²¹N in the p1/2–s1/2–d5/2 shell model with a Gaussian force

²¹N is modelled as one proton and eight neutrons outside an inert ¹²C core, in the finite basis of the orbits 0p1/2, 1s1/2 and 0d5/2 at ε = 0, 3.1 and 3.9 MeV. They interact only through the force v exp(−r₁₂²/b²), for oscillator orbitals of length b, with v = −30, −30, 6 and 6 MeV in triplet-even, singlet-even, triplet-odd and singlet-odd states. Bound the ground-state energy E, the lowest of 76 levels.

Bounds are rounded outwards (lower ones down, upper ones up). Gaps come from the printed numbers, and each set of other percentages is rounded to sum to 100%, counting any unlisted rest.

Diagonal elements of the interaction V, in MeV:
p1/2–p1/2, J = 0, 1: −1.45, −2.48
p1/2–s1/2, J = 0, 1: −2.89, −1.78 (T = 0) and 0.42, −0.68 (T = 1)
p1/2–d5/2, J = 2, 3: −2.47, −2.10 (T = 0) and 0.25, −1.35 (T = 1)
s1/2–s1/2, J = 0, 1: −2.44, −2.44
s1/2–d5/2, J = 2, 3: −0.76, −2.32 (T = 0) and −1.28, 0.28 (T = 1)
d5/2–d5/2, J = 0…5: −2.31, −1.21, −0.68, −1.12, −0.30, −2.35
Between J = 0 pairs in p1/2, s1/2, d5/2, V ≈ [−1.45, −0.39, −1.75; −0.39, −2.44, −0.80; −1.75, −0.80, −2.31].

Average over all determinants of protons (p1/2)¹, neutrons (p1/2)² (s1/2)² (d5/2)⁴. Pair counts times means of the unrounded V, isospin 0 then 1, are 1.5·(−2.480) + 1.5·(−1.454) for p1/2–p1/2, 1·(−2.060) + 5·(−0.406) for p1/2–s1/2, 2·(−2.252) + 10·(−0.684) for p1/2–d5/2, 1·(−2.441) for s1/2–s1/2, 8·(−0.371) for s1/2–d5/2 and 6·(−0.561) for d5/2–d5/2. With Σε = 21.8, this centroid gives E ≤ −8.31.

H is the sum over 36 pairs of V + (ε₁ + ε₂)/8, whose lowest eigenvalues, with their (J, T), are at least −3.532 (0⁺, 1), −2.965 (1⁺, 0), −2.500 (0⁻, 0) and −1.985 (2⁻, 0). So E ≥ 36·(−3.532) ≥ −127.16. By Sasaki's bound one pair state holds at most (9 − 1)/2 = 4 pairs, so filling the multiplets gives E ≥ 12·(−3.532) + 12·(−2.965) + 4·(−2.500) + 8·(−1.985) ≥ −103.85.

Minimizing ⟨H⟩ over two-body density matrices that obey necessary conditions gives a lower bound. Coupled to good angular momentum, the matrix has 30 entries, with ⟨T²⟩ ≥ 63/4. D, Q and G require ⟨O†O⟩ ≥ 0 for O = aa, a†a† and a†a, and T1 and T2 require ⟨O†O + OO†⟩ ≥ 0 for a†a†a† and a†a†a, in blocks labelled by the rank, parity and isospin of O. Where a row's optimum clearly violates a block not yet imposed, one is named. The last row gives up isospin averaging, to fix exactly Z = 1 valence proton.
conditions | blocks, largest size | E ≥ | gap | violated eigenvalue | time
D | 16, 3 | −127.1231 | 4949% | G(1⁺, 0): −6.3 | 20 ms
DQ | 32, 3 | −122.6711 | 4759% | G(1⁺, 0): −3.6 | 40 ms
DG | 36, 3 | −13.7477 | 131% | Q(1⁻, 0): −0.093 | 30 ms
DQG | 52, 3 | −13.6006 | 125% | T2(1/2⁺, 1/2): −0.21 | 50 ms
+T1 | 75, 8 | −13.0327 | 101% | T2(3/2⁻, 1/2): −0.072 | 80 ms
+T2 | 102, 24 | −12.4703 | 77% | – | 0.3 s
+sharp Z | 110, 48 | −10.6638 | 0.017% | – | 2 s
From above, Hartree–Fock (0.1 s) gives −9.0703 and diagonalization in the better parity sector (33 states, 20 ms) gives −10.6634. So −10.6638 ≤ E ≤ −10.6634 MeV, with the lower bound from the +sharp Z row, whose own certificate isn't printed. Gaps to that upper bound are shares of 2.3534 MeV, the trial state's gain below the centroid.

In the trial state, the DQG certificate's squares make up its gap of 2.9372 MeV (G 84%, D 14%, Q 2%). Of its 20 G blocks, these matter most. Listed, from unrounded values, are the lowest eigenvalue at the DQ optimum, the MeV lost if the block is dropped, its squares' value in the trial state, and the main transitions in its leading square.
block | eigenvalue | loss | value | transitions
(1⁺, 0) | −3.55 | 9.9 | 0.76 | 68% d5/2→d5/2, 25% s1/2→s1/2, 7% p1/2→p1/2
(3⁺, 0) | −3.13 | 5.0 | 0.01 | 49% d5/2→d5/2, 36% d5/2→s1/2, 15% s1/2→d5/2
(2⁻, 0) | −3.21 | 3.0 | 0.16 | 96% d5/2→p1/2
(3⁻, 0) | −3.23 | 1.7 | 0.55 | 75% d5/2→p1/2, 25% p1/2→d5/2
(0⁻, 0) | −3.45 | 0.71 | 0.05 | 98% s1/2→p1/2
(1⁻, 0) | −3.46 | 0.53 | 0.14 | 80% s1/2→p1/2, 20% p1/2→s1/2
(1⁺, 1) | −0.86 | 0.043 | 0.80 | 89% p1/2→p1/2, 10% d5/2→d5/2
(2⁺, 0) | −3.13 | 0.033 | 0.004 | 64% d5/2→s1/2, 36% s1/2→d5/2

The orbits' occupations (uncertified), and the number of pairs in the fullest J = 0 isotriplet, with I the total spin:
optimum | p1/2 | s1/2 | d5/2 | pairs | ⟨I²⟩
DQ | 2.07 | 1.93 | 5.00 | 35.84 | −327.0
DQG | 2.72 | 1.75 | 4.53 | 2.37 | 0.0
+T1 | 2.84 | 1.74 | 4.42 | 2.26 | 0.0
+T2 | 2.89 | 1.79 | 4.32 | 2.16 | 0.03
Hartree–Fock | 3.00 | 1.82 | 4.18 | 1.50 | 9.3
diagonalization | 2.95 | 1.82 | 4.23 | 1.61 | 0.8
The +T2 optimum is still no state, as an odd number of nucleons has ⟨I²⟩ ≥ 3/4.

The lowest level of each of these spins, with the same H, has these two lower bounds and upper bound:
I | DQG | +T2, proton number fixed exactly | E ≤
1/2 | −13.58 | −10.67 | −10.66
3/2 | −13.46 | −10.42 | −8.59
5/2 | −13.24 | −10.01 | −9.05
7/2 | −12.89 | −9.40 | −7.72
9/2 | −12.37 | −8.49 | −8.47
11/2 | −11.72 | −5.56 | −2.01
13/2 | −10.93 | −1.89 | −1.88
Above the I = 1/2 level, I = 5/2 lies at 0.65 to 1.62, I = 3/2 lies at 0.24 to 2.08 and I = 9/2 lies at 2.17 to 2.20 MeV, and I = 7/2, 11/2 and 13/2 lie above it too.